Weighted clusters for the transverse-field Ising ferromagnet on the diamond-decorated diamond lattice, J = (−1, −1), h = 2.5

Spins 1/2 with Pauli matrices X, Y, Z sit on the infinite diamond lattice with every bond replaced by a bonded pair of sites, each joined to both its ends. Its 3D cell has ten sites (A1, A2, B1 to B8), and B1(0,−1,0) is B1 shifted by (0,−1,0) cells. Each cell's 20 bonds form two symmetry classes:
class 1, J₁ = −1: A1–B1, A1–B2, A1–B3, A1–B4, A1–B5, A1–B6, A1–B7, A1–B8, A2–B1(0,−1,0), A2–B2, A2–B3(−1,0,0), A2–B4, A2–B5(0,−1,0), A2–B6(−1,0,0), A2–B7(0,0,1), A2–B8(0,0,1) (making a connected net)
class 2, J₂ = −1: B1–B5, B2–B4, B3–B6, B7–B8 (making dimers)
H = Σ J ZᵢZⱼ − h Σ Xᵢ counts each bond once, with h = 2.5. Bound the ground-state energy per site, e.

Bounds are rounded outwards (lower ones down, upper ones up). Gaps and percentages come from the printed numbers.

Let z₁, z₂ be the means of ⟨ZZ⟩ over each class and x(A), x(B) those of ⟨X⟩ over each letter's sites. Then e = −1.6 z₁ − 0.4 z₂ − 0.5 x(A) − 2x(B). A site's X term anticommutes with its half of its bonds, of norm 4 at an A site and 1.5 at a B site. Their squares add, so e ≥ −(1/5)√(2.5² + 4²) − (4/5)√(2.5² + 1.5²) ≥ −3.2758.

Any state bounds e from above. These repeat a unit along the given cell vectors, perhaps with commuting or disjoint gates on top, so that interval arithmetic can evaluate them on the infinite lattice.
optimized unit | repeated by | e ≤
ten unentangled spins | (1,0,0) (0,1,0) (0,0,1) | −2.8512
ten spins with 20 commuting gates exp(−iθSᶻSᶻ), one a bond, in local axes | (1,0,0) (0,1,0) (0,0,1) | −2.8693
one 11-site and one 9-site cluster | (1,0,0) (1,−1,1) (0,1,1) | −2.8666
one 10-site cluster joined by two 4-site gates | (1,0,0) (0,1,0) (0,0,1) | −2.8710

For Anderson's cluster bound, spread one cell's total couplings, −16 for z₁, −4 for z₂, −5 for x(A) and −20 for x(B), over the matching terms in a cluster, to make an operator W. Averaged over its symmetry copies, ⟨W⟩ = 10e in the ground state, so e ≥ λ/10 for its lowest eigenvalue λ. The weights can be tuned, and other terms added with weights that cancel over equivalent places, since neither changes that average. These are six of 19 clusters tried with tuned weights, each the best trade-off of bound and simplicity in its size range, except V, picked as a weaker contrast:
I, a class-2 bond with its two neighbours: B1, B5, A1, A2(0,1,0)
II, A1 with five of its eight neighbours and one further site: A1, B1, B5, A2(0,1,0), B2, B6, B8
III, A1 with its eight neighbours: A1, B1, B2, B3, B4, B5, B6, B7, B8
IV, A1 with six of its eight neighbours and three further sites: A1, B2, B6, B8, B3, B4, B7, A2, A2(1,0,0), A2(0,0,−1)
V, a class-1 bond with five of its eight neighbours and three further sites: A1, B1, B5, A2(0,1,0), B2, B6, B8, B4(0,1,0), B3(−1,1,0), B7(0,1,1)
VI, A1 with its eight neighbours and four further sites: A1, B1, B2, B3, B4, B5, B6, B7, B8, A2, A2(1,0,0), A2(0,1,0), A2(0,0,−1)

The table has certified lower bounds on e, with the number of free weights in brackets. The gap is from a row's best bound to the best trial state's energy, relative to that energy's magnitude, 2.8710.
cluster | sites | bonds by class | equal weights | tuned weights | added pair terms | added three-site terms | gap | seconds
I | 4 | 4+1 | −2.9614 | none free | none free | none free | 3.1% | <0.1
II | 7 | 7+1 | −3.0489 | −2.9176 (7) | −2.9107 (18) | −2.9080 (50) | 1.3% | 0.6
III | 9 | 8+4 | −2.9087 | none free | none free | none free | 1.3% | 0.1
IV | 10 | 12+3 | −2.9278 | −2.8899 (2) | −2.8898 (4) | −2.8898 (11) | 0.65% | 0.4
V | 10 | 10+1 | −3.0596 | −2.9040 (3) | −2.8955 (10) | −2.8935 (28) | 0.78% | 2
VI | 13 | 16+4 | −2.9289 | −2.8789 (2) | −2.8789 (4) | not run | 0.28% | 4
On VI, tuned weights close 86% of the gap from −2.9289 and added pair terms none.

Number the sites of IV from 1 to 10. Each row's terms share its weight evenly.
for | terms | equal weight | mean in a ground state of that W | tuned weight
z₁ | 1–2, 1–3, 1–4, 1–5, 1–6, 1–7 | −8 | 0.576 | −11.8
z₁ | 2–8, 3–9, 4–10, 5–9, 6–8, 7–10 | −8 | 0.533 | −4.2
z₂ | 2–6, 3–5, 4–7 | −4 | 0.475 | −4
x(A) | 1 | −1.25 | 0.419 | −4
x(A) | 8, 9, 10 | −3.75 | 0.715 | −1
x(B) | 2, 3, 4, 5, 6, 7 | −20 | 0.765 | −20
Equal weights let x(A) be 0.419 on site 1 but 0.715 on the equivalent site 8. Tuning gives these two terms the weights −4.0 and −0.33, and both means become 0.541 in a mixture of the tuned W's lowest states. With these rounded weights, interval Cholesky factorization proves W ≥ −28.8981, so e ≥ −2.8899.

The best lower bound is the table's entry for VI with tuned weights, whose certificate isn't printed. So −2.8789 ≤ e ≤ −2.8710, which is 0.0198 to 0.0277 below the unentangled state's −2.8512. Quantum Monte Carlo on 640 sites at temperature 1/10 gives an uncertified −2.8733 ± 0.0008.
uncertified mean | optimum of cluster VI | best trial state | difference × coefficient in e
z₁ | 0.5896 | 0.6168 | −0.0435
z₂ | 0.4989 | 0.5190 | −0.0080
x(A) | 0.4962 | 0.4526 | 0.0218
x(B) | 0.7439 | 0.7252 | 0.0374
The last column adds up to 0.0077, which differs from cluster VI's gap of 0.0079 owing to rounding.

Retuning cluster IV, without added terms, at other values of h gives these bounds, beside its uncertified means:
h | e ≥ | z₁ | z₂ | x(A) | x(B)
1 | −2.1449 | 0.94 | 0.90 | 0.14 | 0.33
1.5 | −2.3233 | 0.86 | 0.78 | 0.22 | 0.48
2 | −2.5705 | 0.74 | 0.64 | 0.35 | 0.62
3 | −3.2796 | 0.40 | 0.34 | 0.73 | 0.86
3.5 | −3.7167 | 0.28 | 0.25 | 0.84 | 0.92
4.5 | −4.6517 | 0.18 | 0.17 | 0.93 | 0.96
Used as a trial state at another h, the original ground state has energy e + (−0.2 x(A) − 0.8 x(B))(h − 2.5), which can't be below that row's bound. Since e ≤ −2.8710, h = 3 gives 0.2 x(A) + 0.8 x(B) ≤ (−3.2796 + 2.8710)/(−0.5) ≤ 0.818 and h = 2 gives 0.2 x(A) + 0.8 x(B) ≥ (−2.5705 + 2.8710)/0.5 ≥ 0.601.